Which operators carry a lower bound: 6 electrons in 5 orbitals of the molecule C=NSC

The molecule C₂H₅NS (SMILES C=NSC, with its heavy atoms numbered from the left). Bond lengths in Å: C1–N 1.26; C1–H6 1.08. We keep 6 electrons in 5 localized RHF/6-31G orbitals, and freeze the other 34. Filled in the mean field: 1 = σ(C1–H6), 2 = sp(N), 3 = π(C1–N). Empty: 4 = π*(C1–N), 5 = σ*(C1–H6).

Let a_p and b_p remove an up and a down electron from orbital p, and E_pq = a_p†a_q + b_p†b_q. Then H = Σ h_pq E_pq + ½ Σ (pq|rs) (E_pq E_rs − δ_qr E_ps) is defined by these rounded integrals, with h_pq = h_qp and (pq|rs) = (qp|rs) = (rs|pq). Any others are set to zero. That can drop small repulsion integrals, apart from their mean field, which we add to h. With that and the rounding, this H is only a model of the active space. Energies are in millihartree.
h11 = −2693, h22 = −2771, h33 = −2612, h44 = −2321, h55 = −1775, h12 = −56, h15 = −212, h25 = 32, h34 = 154
(11|11) = 696, (11|22) = 280, (11|33) = 374, (11|44) = 408, (11|55) = 643, (22|22) = 754, (22|33) = 475, (22|44) = 474, (22|55) = 282, (33|33) = 498, (33|44) = 499, (33|55) = 371, (44|44) = 523, (44|55) = 403, (55|55) = 643
(12|12) = 2, (13|13) = 18, (14|14) = 27, (15|15) = 158, (23|23) = 36, (24|24) = 38, (25|25) = 7, (34|34) = 156, (35|35) = 11, (45|45) = 18
(11|12) = −14, (11|15) = 8, (11|25) = 20, (11|34) = 101, (22|12) = 10, (22|15) = 34, (22|25) = −44, (22|34) = −163, (33|12) = 8, (33|15) = 74, (33|25) = −10, (33|34) = −45, (44|12) = 6, (44|15) = 89, (44|25) = −9, (44|34) = −24, (55|12) = −12, (55|15) = −11, (55|25) = 23, (55|34) = 94
(12|15) = 10, (12|34) = −4, (13|14) = 21, (13|24) = −3, (13|35) = 12, (13|45) = 15, (14|23) = 2, (14|24) = −5, (14|35) = 15, (14|45) = 19, (15|25) = −7, (15|34) = 35, (23|24) = −35, (23|45) = 3, (24|45) = −5, (25|34) = 19, (35|45) = 13

E₀ is the lowest energy of this finite-basis H for 6 electrons with total spin 0. ⟨H⟩ is linear in the moments γ_pq = ⟨E_pq⟩ and Γ(pq|rs) = ⟨E_pq E_rs⟩ − δ_qr γ_ps, the spin-free one- and two-electron reduced density matrices (RDMs). As H is real, we can take the state to be real, with γ_pq = γ_qp and Γ(pq|rs) = Γ(rs|pq) = Γ(qp|sr). Minimizing ⟨H⟩ over all values of the moments that meet a chosen set of necessary conditions is a semidefinite program, and gives a lower bound (the variational 2-RDM method, or bootstrap).

Our operators are the excitations E_pq, the triplet excitations M_pq = √6 b_p†a_q, the singlet pairs S_pq = b_q a_p + b_p a_q, the triplet pairs T_pq = √6 a_q a_p, the hole pairs S† and T†, and c_p = √2 a_p and c†. The square roots only clear fractions. Averaging a state over all directions of its spin leaves γ and Γ unchanged, so we always do so, for trial states too. Then γ and Γ determine the averages of our operators' products. Normal ordering gives
⟨E_pq†E_rs⟩ = δ_pr γ_qs + Γ(qp|rs)
⟨M_pq†M_rs⟩ = 3δ_pr γ_qs − Γ(qp|rs) − 2Γ(qs|rp)
⟨S_pq†S_rs⟩ = Γ(pr|qs) + Γ(ps|qr)
⟨T_pq†T_rs⟩ = Γ(pr|qs) − Γ(ps|qr)
For holes, add 2δ_pq w_rs + 2δ_rs w_pq − δ_ps w_rq − δ_rq w_ps to each Γ(pq|rs), where w = δ − γ.

The N-representability conditions that we impose are:
- Sum rules, two for the number of electrons and one for the total spin: R = Σ γ_pp − 6, R_pq = Σ_r Γ(pq|rr) − 5γ_pq and V_pq = Σ_r Γ(pr|rq) + γ_pq are zero.
- Box bounds: 0 ≤ γ_pp ≤ 2, 0 ≤ Γ(pp|qq) ≤ 4, and any other γ is within ±1 and Γ within ±2.
- ⟨A†A⟩ ≥ 0 for each single operator A above.
- The square O†O has ⟨O†O⟩ ≥ 0 for every real combination O of the operators in a chosen basis, so that their moment matrix ⟨A†B⟩ is positive semidefinite. It has a block for each type of operator, and the constant 1 counts as type E. Complete blocks give the P (S, T), Q (S†, T†) and G (E, M) conditions.

This H is small enough to diagonalize, so we do that first. To make a trial state, we take the main kets of the exact lowest state, and optimize and round their amplitudes. This trial state, which we don't normalize, gives an upper bound. In its kets, pq creates the singlet pair a_p†b_q† + a_q†b_p†, and pp creates a_p†b_p†.
ψ = 200|11 22 33⟩ − 41|11 22 44⟩ − 18|22 33 55⟩ − 6|11 33 44⟩ + 4|13 22 45⟩ + 4|22 44 55⟩ − 3|22 33 44⟩ + 2|11 22 34⟩ − 2|11 25 34⟩ + |11 25 33⟩ − |12 33 44⟩ − |12 33 55⟩
Its energy is U ≈ −9850.491, and its correlation energy, counted from its first ket, is 50. The orbitals hold 1.98, 2.00, 1.92, 0.08 and 0.02 electrons. By the gap we mean U minus the lower bound, and by a gain or loss a rise or fall of the lower bound. We also use E₀ to judge our progress and decide when to stop.

We start with all 111 operators in the basis. The bound is then −9852.759, and the gap is 2.268. Adding the T1 and T2 conditions as well, ⟨O†O + OO†⟩ ≥ 0 for every cubic O, would leave 0.255. The question is which of our operators the bound needs, if we let the gap grow to a limit of about 20. Choices are made before rounding, and ties or very near ties are broken arbitrarily. Gains, losses and computed bounds follow from the rounded gaps, so a very small gain or loss shows as zero. Moments, matrix entries, weights and other diagnostics are each rounded from unrounded values, so they can disagree in the last digits, or show as zero when small. Numbers are computed in floating point unless they are called proved. Proved bounds are rounded outwards, and the windows between them come from the printed numbers, as do percentages. By the minimizer we mean the optimal moments, taken near their analytic centre if they aren't unique.

Leaving aside the smallest blocks:
block | operators | gap without it | gap with no other block
E | 26 | 24.03 | 43.4
M | 25 | 4.65 | 585
S | 15 | 2.921 | 2004
S† | 15 | 5.77 | 1667
T | 10 | 2.268 | 5475
T† | 10 | 2.849 | 5460

The dual solution is a certificate: it writes ⟨H⟩ as the bound plus nonnegative terms, such as weighted squares. A term's slack is its value in ψ, so the slacks add up to the gap and show where the bound, or ψ, falls short. In a tight certificate, an operator's square can therefore have a large weight only if the operator nearly annihilates ψ. A certificate's split into squares isn't unique, so squares that we quote in different places can come from different splits.

These are some of the certificate's main squares:
weight | operator | slack
296 | E15 − 0.24 E55 − 0.24 E11 + 0.27 + … | 0.14
197 | E34 + 0.69 E55 + 0.68 E11 − 1.25 + … | 0.21
110 | S11† − 0.36 S12† + 0.12 S25† + 0.11 S15† + … | 0.08
95 | M15 + 0.11 M25 − 0.1 M44 − 0.09 M51 + … | 0.06
42 | M34 − 0.2 M43 − 0.19 M44 + 0.14 M25 + … | 0.04
14 | S55 + 0.66 S44 + 0.46 S34 + 0.26 S15 + … | 0.04
The sum E11 + E55 counts the electrons in σ(C1–H6) and σ*(C1–H6) together, and that number fluctuates much less than its parts: its variance is 0.0014 in ψ, against 0.034 for E55 alone.
Since E34 puts an electron into the nearly full π(C1–N), it nearly annihilates ψ, and its square averages to only 0.082 there.
Since S11† puts an electron into the nearly full σ(C1–H6), it nearly annihilates ψ, and its square averages to only 0.033 there.

We first remove the whole of blocks T, c and c†, which leaves a gap of 2.268. We then try removing each operator in turn, and drop E12, E22, E35, M12, M13, M14, M21, M22, M23, M24, M31, M32, M35, M41, M42, M45, M53, M54, M55, S13, S14, S15, S23, S24, S25, S35, S45, S14†, S35†, T12† and T25†, which add little. That leaves a gap of 2.355. From here we remove one operator at a time. Removing an operator is like adding an infinite ε to its diagonal entry in the moment matrix. As ε grows, the bound falls at the rate Z, the operator's diagonal entry in the certificate's Gram matrix. But Z shrinks as other operators take over, at first over the range r = −Z/(dZ/dε). So Zr is a rough guide to the loss. It is usually too low, and far too low if the others can't take over fully. One extra solve gives Z and r for every operator, from the interior-point solver's Hessian on the central path at a barrier weight of gap/200. The first time, we try every removal by solving again. After that we try the four with the least Zr, five at random, and those that lost least when last tried. We take the one that loses least, and the tables show it with a random sample of the others that we tried.

Next we remove these, with the gap after each: S12 → 2.382; E32 → 2.417.

With 58 operators left, the gap is 2.417. We try 11 removals, and show 8.
operator | Z | r | Zr | loss
E34 | 178 | 0.017 | 3.0 | 10.59
E41 | 0.053 | 1.2 | 0.064 | 0.077
M52 | 0.011 | 4.2 | 0.046 | 0.053
S33 | 0.48 | 0.14 | 0.067 | 0.68
S22† | 157 | 0.036 | 5.7 | 56.6
S23† | 87 | 0.010 | 0.87 | 0.252
S45† | 0.18 | 0.80 | 0.14 | 0.215
T15† | 8.5 | 0.0033 | 0.028 | 0.539
We remove M52, which moves an electron from sp(N) to σ*(C1–H6) and flips its spin.
The new minimizer has Γ(15|15) = −0.184 (−0.179 in ψ; coefficient 158 in ⟨H⟩, counting every term with this moment) and Γ(14|35) = −0.058 (−0.039 in ψ; coefficient 30 in ⟨H⟩). For A = M15, B = M51, C = M43 and D = M52,
⟨A†A⟩ = 3γ55 − 2Γ(11|55) − Γ(15|51) = 0.05628
⟨A†B⟩ = −3Γ(15|15) = 0.5530, ⟨B†B⟩ = 3γ11 − 2Γ(11|55) − Γ(15|51) = 5.939
⟨A†C⟩ = −2Γ(14|35) − Γ(15|34) = 0.1690, ⟨B†C⟩ = −2Γ(13|45) − Γ(15|43) = 0.050, ⟨C†C⟩ = 3γ33 − 2Γ(33|44) − Γ(34|43) = 5.74
⟨A†D⟩ = −3Γ(15|25) = −0.068, ⟨B†D⟩ = 3γ12 − 2Γ(12|55) − Γ(15|52) = 0.00, ⟨C†D⟩ = −2Γ(23|45) − Γ(25|43) = 0.00, ⟨D†D⟩ = 3γ22 − 2Γ(22|55) − Γ(25|52) = 5.93
So O = A − 0.09B − 0.03C + 0.01D has ⟨O†O⟩ = −0.00063, against 0.00092 in ψ.

Next we remove S22, which leaves a gap of 2.522.

With 56 operators left, the gap is 2.522. We try 10 removals, and show 7.
operator | Z | r | Zr | loss
E23 | 10 | 0.0034 | 0.034 | 9.86
E41 | 0.050 | 1.2 | 0.060 | 0.070
E53 | 0.067 | 1.1 | 0.074 | 0.118
M44 | 4.5 | 0.012 | 0.054 | 0.111
S33 | 0.27 | 0.32 | 0.086 | 0.65
S15† | 73 | 0.0022 | 0.16 | 8.73
T15† | 10 | 0.0029 | 0.029 | 0.51
We remove E41, which moves an electron from σ(C1–H6) to π*(C1–N).
The new minimizer has Γ(24|24) = −0.070 (−0.057 in ψ; coefficient 38 in ⟨H⟩) and Γ(14|24) = 0.032 (0.009 in ψ; coefficient −10 in ⟨H⟩). For A = E24, B = E42, C = E41 and D = E53,
⟨A†A⟩ = γ44 + Γ(24|42) = 0.00338
⟨A†B⟩ = Γ(24|24) = −0.0697, ⟨B†B⟩ = γ22 + Γ(24|42) = 1.91
⟨A†C⟩ = Γ(14|24) = 0.0319, ⟨B†C⟩ = γ12 + Γ(14|42) = 0.00, ⟨C†C⟩ = γ11 + Γ(14|41) = 1.90
⟨A†D⟩ = Γ(24|35) = 0.0338, ⟨B†D⟩ = Γ(24|53) = 0.00, ⟨C†D⟩ = Γ(14|53) = 0.00, ⟨D†D⟩ = γ33 + Γ(35|53) = 1.90
So O = A + 0.04B − 0.02C − 0.02D has ⟨O†O⟩ = −0.00025, against 0.00084 in ψ.

With 55 operators left, the gap is 2.592. We try 13 removals, and show 6.
operator | Z | r | Zr | loss
E13 | 29 | 0.0084 | 0.24 | 0.56
E23 | 10 | 0.0033 | 0.033 | 9.86
E33 | 10 | 0.0066 | 0.066 | 0.161
E53 | 0.066 | 1.1 | 0.073 | 0.122
M43 | 2.2 | 0.48 | 1.1 | 2.49
S34 | 3.8 | 0.013 | 0.049 | 1.13
We remove E53, which moves an electron from π(C1–N) to σ*(C1–H6).
The new minimizer has Γ(24|35) = 0.050 (0.019 in ψ; coefficient 0 in ⟨H⟩) and Γ(14|24) = 0.036 (0.009 in ψ; coefficient −10 in ⟨H⟩). For A = E24, B = E14, C = E42 and D = E53,
⟨A†A⟩ = γ44 + Γ(24|42) = 0.0029
⟨A†B⟩ = Γ(14|42) = −0.0012, ⟨B†B⟩ = γ44 + Γ(14|41) = 0.0044
⟨A†C⟩ = Γ(24|24) = −0.070, ⟨B†C⟩ = Γ(14|24) = 0.036, ⟨C†C⟩ = γ22 + Γ(24|42) = 1.91
⟨A†D⟩ = Γ(24|35) = 0.050, ⟨B†D⟩ = Γ(14|35) = −0.059, ⟨C†D⟩ = Γ(24|53) = 0.00, ⟨D†D⟩ = γ33 + Γ(35|53) = 1.90
So O = A − 0.5B + 0.05C − 0.04D has ⟨O†O⟩ = −0.0021, against 0.0018 in ψ.

Next we remove the constant, which leaves a gap of 2.847.

With 53 operators left, the gap is 2.847. We try 20 removals, and show 7.
operator | Z | r | Zr | loss
E23 | 7.9 | 0.0064 | 0.051 | 12.05
E42 | 0.079 | 1.0 | 0.079 | 0.134
M33 | 17 | 0.012 | 0.20 | 0.32
S34† | 19 | 0.0052 | 0.10 | 25.48
T13† | 7.2 | 0.038 | 0.27 | 0.63
T14† | 6.5 | 0.056 | 0.36 | 0.69
T35† | 1.6 | 0.21 | 0.34 | 0.58
We remove E42, which moves an electron from sp(N) to π*(C1–N).
The new minimizer has Γ(13|24) = 0.013 (0.000 in ψ; coefficient −6 in ⟨H⟩) and Γ(24|24) = −0.082 (−0.057 in ψ; coefficient 38 in ⟨H⟩). For A = E24, B = E31 and C = E42,
⟨A†A⟩ = γ44 + Γ(24|42) = 0.0037
⟨A†B⟩ = Γ(13|24) = 0.0125, ⟨B†B⟩ = γ11 + Γ(13|31) = 0.081
⟨A†C⟩ = Γ(24|24) = −0.082, ⟨B†C⟩ = Γ(13|42) = 0.00, ⟨C†C⟩ = γ22 + Γ(24|42) = 1.91
So O = A − 0.2B + 0.04C has ⟨O†O⟩ = −0.0016, against 0.0038 in ψ.

With 52 operators left, the gap is 2.981. We try 14 removals, and show 8.
operator | Z | r | Zr | loss
E21 | 12 | 0.011 | 0.13 | 0.25
E34 | 168 | 0.020 | 3.4 | 10.93
M33 | 17 | 0.012 | 0.20 | 0.32
M44 | 6.4 | 0.039 | 0.25 | 0.38
S55 | 31 | 0.013 | 0.40 | 2.12
S12† | 37 | 0.012 | 0.44 | 30.1
T15† | 9.0 | 0.0034 | 0.031 | 0.45
T34† | 89 | 0.00058 | 0.052 | 0.45
We remove E21, which moves an electron from σ(C1–H6) to sp(N). That makes S11† matter more: its loss rises from 10.65 to 50.6.

With 51 operators left, the gap is 3.23. We try 16 removals, and show 7.
operator | Z | r | Zr | loss
E34 | 168 | 0.024 | 4.0 | 11.00
M33 | 17 | 0.013 | 0.22 | 0.38
M44 | 6.3 | 0.046 | 0.29 | 0.55
S15† | 82 | 0.0027 | 0.22 | 49.3
S25† | 11 | 0.010 | 0.11 | 42.5
S45† | 0.29 | 1.0 | 0.29 | 0.53
T13† | 5.5 | 0.028 | 0.15 | 0.50
We remove M33, which flips the spin in π(C1–N).
The new minimizer has Γ(15|33) = −0.009 (0.000 in ψ; coefficient 148 in ⟨H⟩) and Γ(13|45) = −0.039 (−0.022 in ψ; coefficient 30 in ⟨H⟩). For A = M33, B = M15, C = M34 and D = M51,
⟨A†A⟩ = 3γ33 − 3Γ(33|33) = 0
⟨A†B⟩ = −2Γ(13|35) − Γ(15|33) = 0.0102, ⟨B†B⟩ = 3γ55 − 2Γ(11|55) − Γ(15|51) = 0.059
⟨A†C⟩ = 3γ34 − 3Γ(33|34) = −0.019, ⟨B†C⟩ = −2Γ(13|45) − Γ(15|43) = 0.063, ⟨C†C⟩ = 3γ44 − 2Γ(33|44) − Γ(34|43) = 0.25
⟨A†D⟩ = −2Γ(13|35) − Γ(15|33) = 0.010, ⟨B†D⟩ = −3Γ(15|15) = 0.555, ⟨C†D⟩ = −2Γ(14|35) − Γ(15|34) = 0.21, ⟨D†D⟩ = 3γ11 − 2Γ(11|55) − Γ(15|51) = 5.94
So O = A − 0.9B + 0.2C + 0.1D has ⟨O†O⟩ = −0.021, against 0.010 in ψ.

With 50 operators left, the gap is 3.61. We try 11 removals, and show 8.
operator | Z | r | Zr | loss
E11 | 31 | 0.053 | 1.6 | 4.49
E13 | 32 | 0.0090 | 0.29 | 28.5
E34 | 186 | 0.021 | 3.9 | 11.89
E52 | 0.21 | 1.4 | 0.29 | 0.47
S11 | 0.33 | 0.81 | 0.27 | 0.42
S33† | 7.6 | 0.0067 | 0.051 | 121.8
T13† | 6.6 | 0.022 | 0.15 | 0.46
T15† | 11 | 0.0039 | 0.043 | 0.62
We remove S11, which takes a singlet pair from σ(C1–H6).
The new minimizer has Γ(45|45) = −0.0063 (0.003 in ψ; coefficient 18 in ⟨H⟩), Γ(11|11) = 1.98, Γ(13|13) = 0.01, Γ(14|14) = −0.054, Γ(15|15) = −0.188, Γ(33|33) = 1.92, Γ(34|34) = −0.393, Γ(35|35) = −0.006, Γ(44|44) = 0.085 and Γ(55|55) = 0.018. For O = S55 + 0.9 S44 + 0.2 S33 + 0.1 S11,
⟨O†O⟩ = 2Γ(55|55) + 1.62Γ(44|44) + 0.08Γ(33|33) + 0.02Γ(11|11) + 3.6Γ(45|45) + 0.8Γ(35|35) + 0.4Γ(15|15) + 0.72Γ(34|34) + 0.36Γ(14|14) + 0.08Γ(13|13) = 0.367 (diagonal) − 0.404 (cross terms) = −0.037, against 0.0047 in ψ.

Next we remove these, with the gap after each: S45† → 4.35; S13† → 4.38.

With 47 operators left, the gap is 4.38. We try 15 removals, and show 8.
operator | Z | r | Zr | loss
E31 | 14 | 0.044 | 0.62 | 20.89
E52 | 0.21 | 1.5 | 0.32 | 0.48
M25 | 5.3 | 0.017 | 0.090 | 1.50
S15† | 85 | 0.0025 | 0.21 | 49.7
S33† | 7.2 | 0.0091 | 0.066 | 122.3
T13† | 14 | 0.0085 | 0.12 | 16.73
T14† | 5.4 | 0.055 | 0.30 | 16.62
T35† | 1.5 | 0.31 | 0.47 | 0.89
We remove E52, which moves an electron from sp(N) to σ*(C1–H6).
The new minimizer has Γ(25|34) = −0.09 (−0.04 in ψ; coefficient 38 in ⟨H⟩). For A = E34, B = E25, C = E43 and D = E52,
⟨A†A⟩ = γ44 + Γ(34|43) = 0.0838
⟨A†B⟩ = Γ(25|43) = 0.0152, ⟨B†B⟩ = γ55 + Γ(25|52) = 0.0082
⟨A†C⟩ = Γ(34|34) = −0.3904, ⟨B†C⟩ = Γ(25|34) = −0.0877, ⟨C†C⟩ = γ33 + Γ(34|43) = 1.913
⟨A†D⟩ = Γ(25|34) = −0.088, ⟨B†D⟩ = Γ(25|25) = −0.021, ⟨C†D⟩ = Γ(25|43) = 0.015, ⟨D†D⟩ = γ22 + Γ(25|52) = 1.98
So O = A + 0.6B + 0.23C + 0.05D has ⟨O†O⟩ = −0.0024, against 0.0037 in ψ.

With 46 operators left, the gap is 4.86. We try 9 removals, and show 7.
operator | Z | r | Zr | loss
E51 | 3.5 | 0.88 | 3.1 | 6.23
E54 | 7.1 | 0.038 | 0.27 | 0.66
M44 | 6.6 | 0.042 | 0.28 | 0.68
S34† | 33 | 0.0049 | 0.16 | 149.8
S44† | 1.3 | 0.92 | 1.2 | 147.5
T15† | 11 | 0.0050 | 0.055 | 0.62
T34† | 73 | 0.0011 | 0.080 | 0.62
We remove T15†, which puts a triplet pair into σ(C1–H6) and σ*(C1–H6).
The new minimizer has Γ(14|53) = 0.013 (0.001 in ψ; coefficient 30 in ⟨H⟩) and Γ(13|54) = −0.013 (−0.001 in ψ; coefficient 30 in ⟨H⟩). For A = T15† and B = T34†,
⟨A†A⟩ = 6 − 3γ11 − 3γ55 + Γ(11|55) − Γ(15|51) = 0.001
⟨A†B⟩ = Γ(13|54) − Γ(14|53) = −0.026, ⟨B†B⟩ = 6 − 3γ33 − 3γ44 + Γ(33|44) − Γ(34|43) = 0
So O = A + B has ⟨O†O⟩ = −0.051, against 0.0026 in ψ.

Next we remove T34†, which leaves a gap of 5.48.

With 44 operators left, the gap is 5.48. We try 11 removals, and show 5.
operator | Z | r | Zr | loss
E23 | 10 | 0.011 | 0.11 | 20.62
E45 | 31 | 0.013 | 0.40 | 13.32
E54 | 11 | 0.038 | 0.42 | 0.45
S44 | 3.0 | 0.037 | 0.11 | 0.21
S15† | 62 | 0.0018 | 0.11 | 108.5
We remove S44, which takes a singlet pair from π*(C1–N). That makes E11 matter more: its loss rises from 5.73 to 8.81.
The new minimizer has Γ(35|35) = −0.09 (0.00 in ψ; coefficient 11 in ⟨H⟩), Γ(45|45) = −0.013 (0.003 in ψ; coefficient 18 in ⟨H⟩), Γ(33|33) = 1.92, Γ(34|34) = −0.39, Γ(44|44) = 0.086 and Γ(55|55) = 0.018. For O = S44 + 0.9 S55 + 0.2 S33,
⟨O†O⟩ = 2Γ(44|44) + 1.62Γ(55|55) + 0.08Γ(33|33) + 3.6Γ(45|45) + 0.8Γ(34|34) + 0.72Γ(35|35) = 0.172 + 0.029 + 0.154 − 0.047 − 0.312 − 0.065 = −0.069, against 0.040 in ψ.

Next we remove S33, which leaves a gap of 5.69.

With 42 operators left, the gap is 5.69. We try 17 removals, and show 8.
operator | Z | r | Zr | loss
E51 | 3.5 | 0.89 | 3.1 | 6.06
E54 | 12 | 0.041 | 0.49 | 23.49
M15 | 61 | 0.013 | 0.79 | 3.60
M34 | 36 | 0.035 | 1.3 | 4.17
M44 | 5.5 | 0.047 | 0.26 | 0.61
M51 | 0.81 | 1.4 | 1.1 | 3.43
T24† | 169 | 0.047 | 7.9 | 27.9
T45† | 0.13 | 14 | 1.8 | 2.51
We remove M44, which flips the spin in π*(C1–N). That makes E34 matter more: its loss rises from 16.39 to 76.1.

Next we remove M11, which leaves a gap of 6.61.

With 40 operators left, the gap is 6.61. We try 11 removals, and show 8.
operator | Z | r | Zr | loss
E23 | 12 | 0.021 | 0.25 | 20.78
E31 | 11 | 0.053 | 0.58 | 20.81
M51 | 0.93 | 1.5 | 1.4 | 3.89
S34 | 7.2 | 0.044 | 0.32 | 1.30
S23† | 123 | 0.028 | 3.4 | 55.3
S34† | 18 | 0.010 | 0.18 | 208.8
S44† | 2.5 | 0.74 | 1.9 | 149.1
T35† | 2.3 | 0.54 | 1.2 | 1.63
We remove S34, which takes a singlet pair from π(C1–N) and π*(C1–N).

Next we remove S55, which leaves a gap of 7.91.

With 38 operators left, the gap is 7.91. We try 11 removals, and show 8.
operator | Z | r | Zr | loss
E14 | 41 | 0.021 | 0.86 | 11.74
E23 | 12 | 0.019 | 0.23 | 21.26
E34 | 134 | 0.071 | 10 | 77.5
E55 | 67 | 0.17 | 11 | 69.2
S15† | 29 | 0.0031 | 0.090 | 109.3
T13† | 37 | 0.031 | 1.1 | 18.02
T35† | 2.1 | 0.45 | 0.95 | 1.69
T45† | 0.14 | 11 | 1.5 | 2.57
We remove T35†, which puts a triplet pair into π(C1–N) and σ*(C1–H6). That makes E11 matter more: its loss rises from 16.18 to 47.6.

With 37 operators left, the gap is 9.60. We try 11 removals, and show 9.
operator | Z | r | Zr | loss
E23 | 29 | 0.020 | 0.58 | 21.9
E24 | 10 | 0.065 | 0.65 | 53.8
E51 | 4.1 | 0.85 | 3.5 | 6.71
M15 | 52 | 0.015 | 0.78 | 3.65
M25 | 25 | 0.052 | 1.3 | 1.98
S15† | 38 | 0.0031 | 0.12 | 171.4
S34† | 105 | 0.040 | 4.2 | 258.9
T14† | 11 | 0.045 | 0.50 | 16.97
T45† | 0.15 | 6.1 | 0.92 | 1.62
We remove T45†, which puts a triplet pair into π*(C1–N) and σ*(C1–H6). That makes E43 matter more: its loss rises from 22.9 to 93.3.

With 36 operators left, the gap is 11.22. We try 11 removals, and show 6.
operator | Z | r | Zr | loss
E15 | 262 | 0.019 | 5.0 | 91.4
E44 | 35 | 0.22 | 7.7 | 219.6
M15 | 42 | 0.015 | 0.63 | 3.71
M25 | 24 | 0.026 | 0.62 | 0.37
M34 | 54 | 0.074 | 4.0 | 4.11
M51 | 0.76 | 1.1 | 0.84 | 3.15
We remove M25, which moves an electron from σ*(C1–H6) to sp(N) and flips its spin.

Next we remove M51, which leaves a gap of 14.73.

Every removal that we try now would take the gap past our limit, so we stop. A check of all the removals shows that the cheapest, of M34, would raise it to 22.53. We end with these 34 operators, for which the bound is −9865.22 and the gap is 14.73:
Block E: all but the constant, E12, E21, E22, E32, E35, E41, E42, E52 and E53
Block M: M15, M34, M43
Block S†: all but S13†, S14†, S35† and S45†
Block T†: T13†, T14†, T23†, T24†

Losses don't add. Two operators that can stand in for each other lose more together than the sum, and two that need each other lose less. We try a random 40 of the 389 pairs that share an orbital or a block. These are the three that lose most relative to the sum, the two that lose least, and three more at random:
A | B | without A | without B | without both
E11 | E44 | 65.7 | 226.4 | 309
E13 | T23† | 41.1 | 40.4 | 153.3
E14 | E54 | 43.6 | 80.9 | 93.1
E15 | T14† | 122.7 | 18.2 | 228.1
E34 | M34 | 170.3 | 7.80 | 220.2
M15 | S15† | 57.8 | 179.1 | 235.5
S23† | S24† | 58.3 | 58.3 | 58.3
S23† | T23† | 58.3 | 40.4 | 385

For a proof in whole numbers, we take the conditions that we chose, and leave out operators or split blocks wherever that loses little. We then search for whole numbers near their sum-of-squares certificate for 20⟨H⟩, by lattice reduction and simulated annealing, having found nothing good enough for 2⟨H⟩, 4⟨H⟩ or 10⟨H⟩. Each Gram matrix Z below is given by its lower triangle. It is positive semidefinite, since in Gaussian elimination every pivot is positive, and so Σ Z_AB ⟨A†B⟩ ≥ 0.

E15: 5318
E34: 1237 2863
E25: −162 380 2366
E55: −1228 1353 426 1902
E33: 525 −1360 −202 −1258 980
E11: −496 1335 198 1241 −961 943
E44: 783 −860 −182 −1081 764 −750 642
E43: 341 647 380 297 −286 281 −178 186
E51: 676 209 −72 −124 35 −32 77 47 89
Pivots: 5318, 2575, 2293, 569, 6.0, 0.04, 2.2, 0.14, 0.12

E45: 1989
E14: 364 1028
E13: −10 334 994
E31: 1135 −98 −198 763
E23: 60 −40 294 22 181
E54: 124 140 333 10 60 157
E24: −100 154 −140 −100 −28 −100 155
Pivots: 1989, 961, 877, 10, 65, 6.5, 11

M34: 987
M15: 584 362
M43: −251 −150 64
Pivots: 987, 16, 0.04

S22†: 4141
S11†: 10 3345
S34†: −350 259 1897
S12†: 167 −73 40 866
S33†: 180 189 128 −11 323
S15†: 0 −236 300 200 120 271
S25†: −441 100 0 −240 0 −42 121
S55†: 35 452 130 −34 55 −14 16 69
S44†: 190 135 34 −50 80 8 0 28 31
Pivots: 4141, 3345, 1847, 856, 295, 115, 12, 0.05, 0.04

S23†: 3714
S24†: −2211 3153
Pivots: 3714, 1837

T24†: 2083
T23†: −1279 1842
T13†: −80 358 257
T14†: 318 −80 174 214
Pivots: 2083, 1057, 164, 11

Single squares, with |O|² = O†O: 2877|E35|² + 1774|M11|²
Sum rules: −19849 R + 4971 R11 − 396 R12 + 1840 R15 − 229 R22 + 4 R25 + 4177 R33 + 460 R34 + 4472 R44 + 5744 R55 − 322 V11 + 128 V12 + 480 V15 − 513 V22 − 823 V33 + 520 V34 + 48 V44 − 1834 V55
Subtract the averages of all these from 20⟨H⟩. For example, these coefficients of 20⟨H⟩ split as follows:
Γ(11|34): 4040 = 3232 (E) + 348 (T†) + 460 (sum rules)
Γ(13|31): 360 = 1757 (E) − 257 (T†) − 1145 (sum rules) + 5 (remainder)
Γ(15|15): 3160 = 1352 (E) + 1808 (S†)
Γ(22|34): −6520 = −4422 (S†) − 2558 (T†) + 460 (sum rules)
Γ(23|32): 720 = 181 (E) + 3714 (S†) − 1842 (T†) − 1336 (sum rules) + 3 (remainder)
Γ(34|34): 3120 = 1294 (E) + 1506 (M) + 320 (S†)
The remainder is −197150 − 21γ11 − 10γ22 − 16γ33 + 33γ55 − 8Γ(11|22) − 3Γ(11|33) + 3Γ(11|44) + 116Γ(11|55) + 9Γ(12|21) + 5Γ(13|31) − 4Γ(22|33) + Γ(22|44) + 4Γ(22|55) + 3Γ(23|32) + 8Γ(33|44) + 15Γ(33|55) + 6Γ(44|44) + 6Γ(44|55) + 480Γ(55|55), which by the box bounds is at least −197338.
So E₀ ≥ −197338/20. The computed bound was −9865.22, so this shorter proof gives up 1.68.

With the trial state, we have proved −9866.90 ≤ E₀ ≤ −9850.49, a window of 16.41, or 33% of ψ's correlation energy. Our earlier diagonalization gave E₀ ≈ −9850.74, so the lower bound is off by 16.16 and the upper by 0.25.